Quantum Max Cut on a sawtooth chain of 4 triangles, with weights

On 9 qubits, hᵢⱼ = (1 − SWAPᵢⱼ)/2 projects on a singlet. Bound the top eigenvalue λ of Σ w hᵢⱼ over the 12 edges:
w = 3 on 3–5, 5–7
w = 2 on 1–2, 3–4, 6–7, 8–9
w = 1 on 1–3, 2–3, 4–5, 5–6, 7–8, 7–9

Bounds are rounded outwards (lower ones down, upper ones up). Percentages come from the printed bounds, and the share of λ that the matching achieves is rounded down.

Any state's score bounds λ from below. A maximum cut, {1,3,7,9} | {2,4,5,6,8}, misses 1–3, 4–5, 5–6, 7–9, and scores 16/2 as a product state. Singlets on the matching 1–2, 3–5, 6–7, 8–9 leave 1/4 on the other edges, and score 9 + 11/4 = 11.75.

From above, a star of d edges has Σh ≤ (d+1)/2, so the positive parts of 2⟨h⟩ − 1 form a fractional matching. Its dual, yᵢ + yⱼ ≥ w with y = 2 on {2,3,7,9} and 1 on {5} (0 elsewhere), gives λ ≤ (20 + 9)/2 = 14.5.

Squares of Hermitian operators are nonnegative, and expand by h² = h and {hᵢⱼ, hᵢₖ} = (hᵢⱼ + hᵢₖ − hⱼₖ)/2. Images are under the 8 symmetries generated by (8 9), (1 2) and (1 8)(2 9)(3 7)(4 6).
  (3 − 2(h₃₅ + h₅₇))² = 9 − 6(h₃₅ + h₅₇) − 2h₃₇, weight 1
  (3 − 2(h₁₂ + h₁₃ + h₂₃))² = 9 − 6(h₁₂ + h₁₃ + h₂₃), weight 1, 2 images
  (3 − 2(h₃₄ + h₃₅ + h₄₅))² = 9 − 6(h₃₄ + h₃₅ + h₄₅), weight 2, 2 images
The weighted sum is ≥ 0, with constant 9 + 2×9 + 2×2×9 = 63. Dropping non-edges, each coefficient of −h should reach 6w:
  1–2, 8–9: 6, short by 6 each
  1–3, 2–3, 7–8, 7–9: 6
  3–4, 6–7: 2×6 = 12
  3–5, 5–7: 6 + 2×6 = 18
  4–5, 5–6: 2×6 = 12
Since h ≤ 1, λ ≤ (63 + 12)/6 = 12.5.

Diagonalization certifies 12.27307 ≤ λ ≤ 12.27308. Measured from the lower end, the stars are 18% off and these squares 1.8%. At level k of a hierarchy, a semidefinite program finds the best sum of squares of degree-k polynomials in Paulis or swaps:
  Pauli level 1 (13 moments): λ ≤ 14.3751, 17% off
  swap level 1 (102 moments): λ ≤ 12.2782, 0.042% off
  Pauli level 2 (102 moments): λ ≤ 12.27308, <0.001% off
  swap level 1 plus products of two edges (203 moments, 0.1 s): λ ≤ 12.27308, <0.001% off

Total spin 9/2 scores 0. For each lower total spin S, the top eigenvalue, and its bound from swap level 1 with ⟨hS²⟩ = S(S+1)⟨h⟩ imposed:
  S = 7/2, irrep [8,1], dimension 9 − 1 = 8: x/2 ≈ 5.933, where x³ − 19x² + 93x − 99 = 0; bound 5.933
  S = 5/2, irrep [7,2], dimension 36 − 9 = 27: 8.964; bound 9.118
  S = 3/2, irrep [6,3], dimension 84 − 36 = 48: 10.607; bound 11.086
  S = 1/2, irrep [5,4], dimension 126 − 84 = 42: x/2 ≈ 12.273, where x³ − 58x² + 1092x − 6648 = 0; bound 12.278
Only S = 1/2 has a bound reaching λ.

By the printed squares alone, the matching achieves 11.75/12.5 ≥ 94.0% of λ.